The spectral gap from a supersymmetric partner

(a) On the line let W = (3/2) tanh³x + 4 tanh x + 3/2 and H₋ = −d²/dx² + W² − W′. Its gap Δ is the slowest relaxation rate of the diffusion dX = −2W(X)dt + √2·dB. Bound Δ.
(b) As in (a), with W = 3 tanh³x + 4 tanh x + 3/2.

Bounds are rounded outwards (lower ones down, upper ones up). Percentages come from the rounded numbers as printed.

(a) With Q = d/dx + W, H₋ = Q†Q annihilates the normalizable exp(−∫W). QQ† has the same spectrum without that zero, so Δ is the lowest level of H = QQ† = −d²/dx² + V, with V = W² + W′. Put t = tanh x ∈ (−1, 1), so that t′ = 1 − t² and V = 9t⁶/4 + 15t⁴/2 + 9t³/2 + 33t²/2 + 12t + 25/4, which tends to 16 on the left and 49 on the right.

The Bakry–Émery bound Δ ≥ inf 2W′ says nothing, as 2W′ = −9t⁴ + t² + 8 gets down to 0.

For real w(x), integrating ‖ψ′ + wψ‖² by parts gives H = A†A + U, with A = d/dx + w and U = V + w′ − w². As A†A ≥ 0, Δ ≥ inf U, and a number lies under U if the difference can be written with no negative term.

With w = at², U = 9t⁶/4 + (15/2 − a²)t⁴ + (9/2 − 2a)t³ + 33t²/2 + (2a + 12)t + 25/4, and inf U is largest near a = −3.21. For w = −3t²,
  w′ = 6t³ − 6t and w² = 9t⁴
  U = 9t⁶/4 − 3t⁴/2 + 21t³/2 + 33t²/2 + 6t + 25/4
  U − 2869/512 = (t + 1/4)²[(t + 1)[(t + 1)[(9/4)(t − 5/4)² + 141/32] + 57/64] + 255/256] + (1233/1024)(t + 1/6)² ≥ 0
so Δ ≥ 2869/512 > 5.603.

With w = bt + a, U = 9t⁶/4 + 15t⁴/2 + 9t³/2 + (−b² − b + 33/2)t² + (12 − 2ab)t − a² + b + 25/4, and inf U is largest near a = 1.66 and b = 3.86. For w = 15t/4 + 5/3,
  w′ = 15/4 − 15t²/4 and w² = 225t²/16 + 25t/2 + 25/9
  U = 9t⁶/4 + 15t⁴/2 + 9t³/2 − 21t²/16 − t/2 + 65/9
  U − 113/16 = (t + 1/2)²[(9/4)t²(t − 1/2)² + (33/4)(t − 1/4)² + 3t²/8] + (t/64 + 71/2304) ≥ 0
so Δ ≥ 113/16 > 7.062.

No orthogonality is needed for an upper bound on the partner. Take ψ = φ = e^(−7x/4) (sech x)^(17/4), so that ψ′/φ = −17t/4 − 7/4. Averaging over the normalized φ², (n + 17/2)⟨tⁿ⁺¹⟩ = n⟨tⁿ⁻¹⟩ − (7/2)⟨tⁿ⟩, so ⟨t⟩ = −7/17, ⟨t²⟩ = 83/323, ⟨t³⟩ = −53/323, ⟨t⁴⟩ = 869/7429 and ⟨t⁶⟩ = 317/4845. Then
  kinetic = ⟨289t²/16 + 119t/8 + 49/16⟩ = 1411/304 − 49/8 + 49/16 = 30/19
  potential = ⟨9t⁶/4 + 15t⁴/2 + 9t³/2 + 33t²/2 + 12t + 25/4⟩ = 951/6460 + 13035/14858 − 477/646 + 2739/646 − 84/17 + 25/4 = 216737/37145
and Δ ≤ 30/19 + 216737/37145 < 7.414.

So 7.062 ≤ Δ ≤ 7.414, a gap of 4.8% of Δ itself. Numerically (uncertified) Δ ≈ 7.4059. On the same scale the lower bounds 5.603 and 7.062 miss it by 24% and 4.6%, and the upper by 0.11%.

(b) Put t = tanh x ∈ (−1, 1), so that t′ = 1 − t² and V = 9t⁶ + 15t⁴ + 9t³ + 21t² + 12t + 25/4, which tends to 121/4 on the left and 289/4 on the right.

With w = at², U = 9t⁶ + (15 − a²)t⁴ + (9 − 2a)t³ + 21t² + (2a + 12)t + 25/4, and inf U is largest near a = −4.90. For w = −9t²/2,
  w′ = 9t³ − 9t and w² = 81t⁴/4
  U = 9t⁶ − 21t⁴/4 + 18t³ + 21t² + 3t + 25/4
  U − 6 = 9t⁶ − 21t⁴/4 + 18t³ + 21t² + 3t + 1/4 = (t + 1/12)²[(t + 3/4)²[9(t − 5/6)² + 49/8] + (419t/48 + 25187/2304)] + (41719/331776 − 521t/4608) ≥ 0
so Δ ≥ 6.

With w = bt + a, U = 9t⁶ + 15t⁴ + 9t³ + (−b² − b + 21)t² + (12 − 2ab)t − a² + b + 25/4, and inf U is largest near a = 1.48 and b = 4.44. For w = 71t/16 + 23/16,
  w′ = 71/16 − 71t²/16 and w² = 5041t²/256 + 1633t/128 + 529/256
  U = 9t⁶ + 15t⁴ + 9t³ − 801t²/256 − 97t/128 + 2207/256
  U − 49/6 = (t + 1/2)²[9t²(t − 1/2)² + (39/2)(t − 7/26)² + 27/104] + (867/3328)(t + 19/51)² ≥ 0
so Δ ≥ 49/6 > 8.166.

Take ψ = φ = e^(−3x/2) sech⁵x, so that ψ′/φ = −5t − 3/2. Averaging over the normalized φ², (n + 10)⟨tⁿ⁺¹⟩ = n⟨tⁿ⁻¹⟩ − 3⟨tⁿ⟩, so ⟨t⟩ = −3/10, ⟨t²⟩ = 19/110, ⟨t³⟩ = −41/440, ⟨t⁴⟩ = 27/440 and ⟨t⁶⟩ = 5/176. Then
  kinetic = ⟨25t² + 15t + 9/4⟩ = 95/22 − 9/2 + 9/4 = 91/44
  potential = ⟨9t⁶ + 15t⁴ + 9t³ + 21t² + 12t + 25/4⟩ = 45/176 + 81/88 − 369/440 + 399/110 − 18/5 + 25/4 = 5821/880
and Δ ≤ 91/44 + 5821/880 = 7641/880 < 8.683.

So 8.166 ≤ Δ ≤ 8.683, a gap of 6.0% of Δ itself. Numerically (uncertified) Δ ≈ 8.6682. On the same scale the lower bounds 6.000 and 8.166 miss it by 31% and 5.8%, and the upper by 0.17%.